Sum-rule bounds on the Van Vleck susceptibility of phosphine

Phosphine, PH₃, has three equal bonds from P, spaced evenly about the z axis at the polar angle ∠HPz, one of them in the yz plane. It has P–H = 1.43 Å and ∠HPz = 57°. Ĥ is the Coulomb Hamiltonian of 8 electrons (10 more are frozen) in 8 orbitals: 4a₁² 2e⁴ 5a₁² of Hartree–Fock (RHF) in aug-cc-pVDZ, and the 4 virtual combinations spanning their coupled response to a magnetic field along z. Its rounded integrals define a finite-basis problem, not the continuum one. Energies are in Eh, with totals counted from E(RHF) = −342.472 Eh. The Fock levels are 4a₁ −0.854 (63% on P), 2e −0.517 (58% on H), 5a₁ −0.389 (86% on P), v₁ 0.278, v₂ 0.473 and v₃ 1.779. Percentages are uncertified weights of orbitals on sets of like atoms and, below, of vectors in excitations i → a of the RHF determinant (only the largest are listed).

ψ is the lowest of 900 ¹A′ states (in Cs). An excited state n, at ω above it, has strength s = |⟨n|L_z|ψ⟩|², with the electrons' angular momentum taken about the centre of nuclear charge. Bound ξ_zz = ½Σs/ω in atomic units, from the sums m_k = Σsωᵏ, which are expectation values in ψ, and a sharp floor under ω. Bounds are rounded outwards. Widths are taken from the printed bounds; other table entries, intermediate steps and diagnostics use unrounded values.

L_z takes ψ into 864 excited ¹A″ states, as 79% 2e → v₁, 8.6% 4a₁ → v₃ and 5.2% 5a₁ → v₃. The lowest (97% 5a₁ → v₁) has ω ≥ Δ = 0.388. Both ψ and Δ come from an untimed diagonalization, and are then verified. The sums are m₀ = 4.11195, m₁ = 2.90346, m₂ = 3.30569 and m₃ = 5.66386. Putting every ω at Δ gives Unsöld's ξ_zz ≤ ½m₀/Δ = 2.0560/0.388 ≈ 5.30. The mean is a₁ = m₁/m₀ = 0.70610, so by convexity ξ_zz ≥ 2.0560/0.70610 ≈ 2.91. With the variance b₁² = m₂/m₀ − a₁² ≈ 0.30534, the worst case is a 2×2 matrix with elements a₁, b₁ and a* that has one level at Δ. That needs a* = 0.388 + 0.30534/(0.70610 − 0.388) ≈ 1.348, so ξ_zz ≤ 2.0560/(0.70610 − 0.30534/1.348) ≈ 4.29. From m₃ the true element is a₂ ≈ 1.946, and 2.0560/(0.70610 − 0.30534/1.946) ≈ 3.74 is a lower bound again. In general the sums through m_2k fix k Lanczos steps, and ξ_zz = ½m₀/(a₁ − b₁²/(a₂ − b₂²/…)). As the derivatives of 1/ω alternate in sign, this is too low when cut off after a_k (Gauss), and too high when closed by the a* that puts a pole at Δ (Radau):
k | a_k | b_k | a* | ξ_zz ≥ | ≤ | width/middle
1 | 0.7061 | 0.5526 | 1.348 | 2.91 | 4.29 | 38%
2 | 1.946 | 0.3166 | 0.5556 | 3.74 | 3.86 | 3.2%
3 | 1.878 | 0.6952 | 0.7535 | 3.774 | 3.791 | 0.45%
4 | 2.272 | 1.253 | 1.421 | 3.7781 | 3.7831 | 0.13%
5 | 3.531 | 1.195 | 1.065 | 3.7792 | 3.7804 | 0.032%

The 5 steps take 4 ms. At k = 2, Gauss puts the rounded strengths 3.591 at 0.496 and 0.521 at 2.156, and Radau 1.636 at 0.388, 2.002 at 0.610 and 0.474 at 2.210. The uncertified spectrum's main lines are 3.40 at 0.481 (98% 2e → v₁), 0.0880 at 0.636 (95% 5a₁ → v₂) and 0.219 at 1.889 (91% 5a₁ → v₃). Radau's pole at Δ gives 55% of its bound, but that level is dark. The upper side has 68% of the unrounded slack.

For comparison, coupled Hartree–Fock with all electrons and all of aug-cc-pVDZ gives ξ_zz = 3.94 (uncertified). Adding the diamagnetic term −¼⟨Σ(x² + y²)⟩ = −9.42291 of all electrons to the last row puts the magnetizability along z, in this space and about this origin, in [−5.644, −5.642].

Changing P–H from 1.43 Å, with new orbitals:
P–H | Δ | m₀ | a₁ | b₁ | ξ_zz at k = 1 | at k = 5
1.20 Å | 0.417 | 3.396 | 0.7704 | 0.560 | [2.20, 3.21] | [2.75477, 2.75521]
1.70 Å | 0.357 | 4.964 | 0.6458 | 0.563 | [3.84, 5.81] | [5.2875, 5.2909]
1.90 Å | 0.329 | 5.595 | 0.6120 | 0.576 | [4.57, 7.16] | [6.6374, 6.6444]
2.30 Å | 0.252 | 6.652 | 0.5788 | 0.614 | [5.74, 10.71] | [9.848, 9.871]

So ξ_zz rises at each step from 1.20 Å to 2.30 Å.